Consistent marginals for the spin-½ Ising two-leg ladder with a field along z

Each cell n ∈ ℤ has spins aₙ and bₙ of length ½ (ħ = 1), and

H = Σₙ [−aˣₙaˣₙ₊₁ − bˣₙbˣₙ₊₁ − aˣₙbˣₙ − 0.75 (aᶻₙ + bᶻₙ)].

Bound the ground-state energy per cell, e, by requiring a cluster's density matrix to look translation invariant.

Gaps and percentages come from the printed, rounded numbers, unless stated otherwise.

On the consecutive sites a₁, b₁, a₂, b₂, a₃ (written a₁…a₃), sharing each term equally among its copies gives

K = −(1/2) (aˣ₁aˣ₂ + aˣ₂aˣ₃ + aˣ₁bˣ₁ + aˣ₂bˣ₂) − bˣ₁bˣ₂ − (1/4) (aᶻ₁ + aᶻ₂ + aᶻ₃) − (3/8) (bᶻ₁ + bᶻ₂),

whose translates add up to H. The sectors of K begin at −0.9819 for even parity of the number of steps down from all spins up and −0.935 for odd. So e ≥ −0.9819 (bounds are verified and rounded outwards). Averaged over translations, the true state has the same reduced density matrix (marginal) on a₁b₁a₂ and a₂b₂a₃, and minimizing ⟨K⟩ under that condition raises the bound to −0.9665. To see what matters, each row below requires one more operator to have the same mean on all its copies in the cluster. Each was picked for its gain and simplicity, from up to 13 tried at that step.

operator | copies' means in the previous optimal density matrix | e ≥ | part of the full gain so far | lost if only this row is dropped (from unrounded values)
aᶻₙ | 0.32, 0.28, 0.41 | −0.9696 | 80% | 35%
aˣₙaˣₙ₊₁ | 0.156, 0.167 | −0.9685 | 87% | 1%
bʸₙaʸₙ₊₁ | −0.012, −0.029 | −0.9679 | 91% | 7%
aˣₙbˣₙ | 0.157, 0.151 | −0.9677 | 92% | 3%
aʸₙbᶻₙaʸₙ₊₁ | −0.023, −0.027 | −0.9674 | 94% | 3%
aᶻₙaᶻₙ₊₁ | 0.134, 0.136 | −0.9672 | 95% | 2%
aʸₙbʸₙ | −0.029, −0.034 | −0.9670 | 97% | 1%

The multipliers of these conditions add terms that cancel between translates. Rounded, they give the certificate

K′ = −0.1 aˣ₁aˣ₂ − 0.9 aˣ₂aˣ₃ − bˣ₁bˣ₂ − 0.3 aˣ₁bˣ₁ − 0.7 aˣ₂bˣ₂ − 0.1 aᶻ₁ − 0.45 aᶻ₂ − 0.2 aᶻ₃ − 0.375 bᶻ₁ − 0.375 bᶻ₂ + 0.1 bʸ₁aʸ₂ − 0.1 bʸ₂aʸ₃ + 0.2 aʸ₁bᶻ₁aʸ₂ − 0.2 aʸ₂bᶻ₂aʸ₃ − 0.2 aᶻ₁aᶻ₂ + 0.2 aᶻ₂aᶻ₃ + 0.1 aʸ₁bʸ₁ − 0.1 aʸ₂bʸ₂.

The sectors of K′ begin at −0.9678 for even parity and −0.966 for odd. So e ≥ −0.9678. The last row's −0.9670 uses the multipliers before rounding, and the full −0.9665 uses all the conditions, in separate certificates.

Matrix-product states of bond dimension χ give e ≤ −0.9417 (χ = 2) and −0.9443 (χ = 4 to 32). The best product state found has −0.93750, so the correlation energy is about 0.00680. The table's three lower bounds impose no condition, equal means for the terms of H, and equal marginals. The gap from the third to −0.9443 is given relative to the correlation energy.

best cluster tried of each length | states | no condition | terms of H | marginals | gap | time
a₁…b₂ | 16 | −0.985 | −0.985 | −0.985 | 599% | 0.4 s
a₁…a₃ | 32 | −0.9819 | −0.9682 | −0.9665 | 326% | 0.04 s
a₁…b₃ | 64 | −0.967 | −0.957 | −0.957 | 187% | 0.05 s
a₁…a₄ | 128 | −0.970 | −0.9530 | −0.9512 | 101% | 0.1 s
a₁…b₄ | 256 | −0.961 | −0.9499 | −0.9495 | 76% | 0.7 s

Hence −0.9495 ≤ e ≤ −0.9443. The lower bound comes from the marginals on a₁…b₄, by a separate certificate that is not printed. On a₁…b₄, operators outside H close 7% of the gap left at −0.9499.

uncertified mean (a selection) | optimum on 5 spins | on 8 | trial state
aˣₙaˣₙ₊₁ | 0.164 | 0.172 | 0.179
bˣₙbˣₙ₊₁ | 0.176 | 0.172 | 0.179
aˣₙbˣₙ | 0.154 | 0.172 | 0.180
aᶻₙ | 0.318 | 0.290 | 0.271
bᶻₙ | 0.312 | 0.290 | 0.271
bʸₙaʸₙ₊₁ | −0.024 | −0.008 | −0.002
aʸₙbᶻₙaʸₙ₊₁ | −0.025 | −0.014 | −0.007
aᶻₙaᶻₙ₊₁ | 0.134 | 0.104 | 0.087

The optimum has entropy 0.03 bits on a₁…a₃ but 0.92 on a₁b₁a₂, a drop that no translation-invariant state can have. On a₁…b₄ the drop is 0.91 bits.

With coefficient g on O = aᶻₙ + bᶻₙ, equal marginals within a₁…a₄ and freshly optimized trial states with χ ≤ 16 give:

g | e ≥ | e ≤ | product state | gap | ⟨O⟩ at the optimum | in the trial state
−0.375 | −0.797323 | −0.797251 | −0.796875 | 19% | 0.255 | 0.254
−0.75 | −0.9512 | −0.9443 | −0.93750 | 101% | 0.587 | 0.541
−1.125 | −1.2305 | −1.2213 | −1.1719 | 19% | 0.859 | 0.884
−1.5 | −1.5709 | −1.5673 | −1.5000 | 5.3% | 0.940 | 0.948
−2.25 | −2.29392 | −2.29298 | −2.25000 | 2.2% | 0.978 | 0.980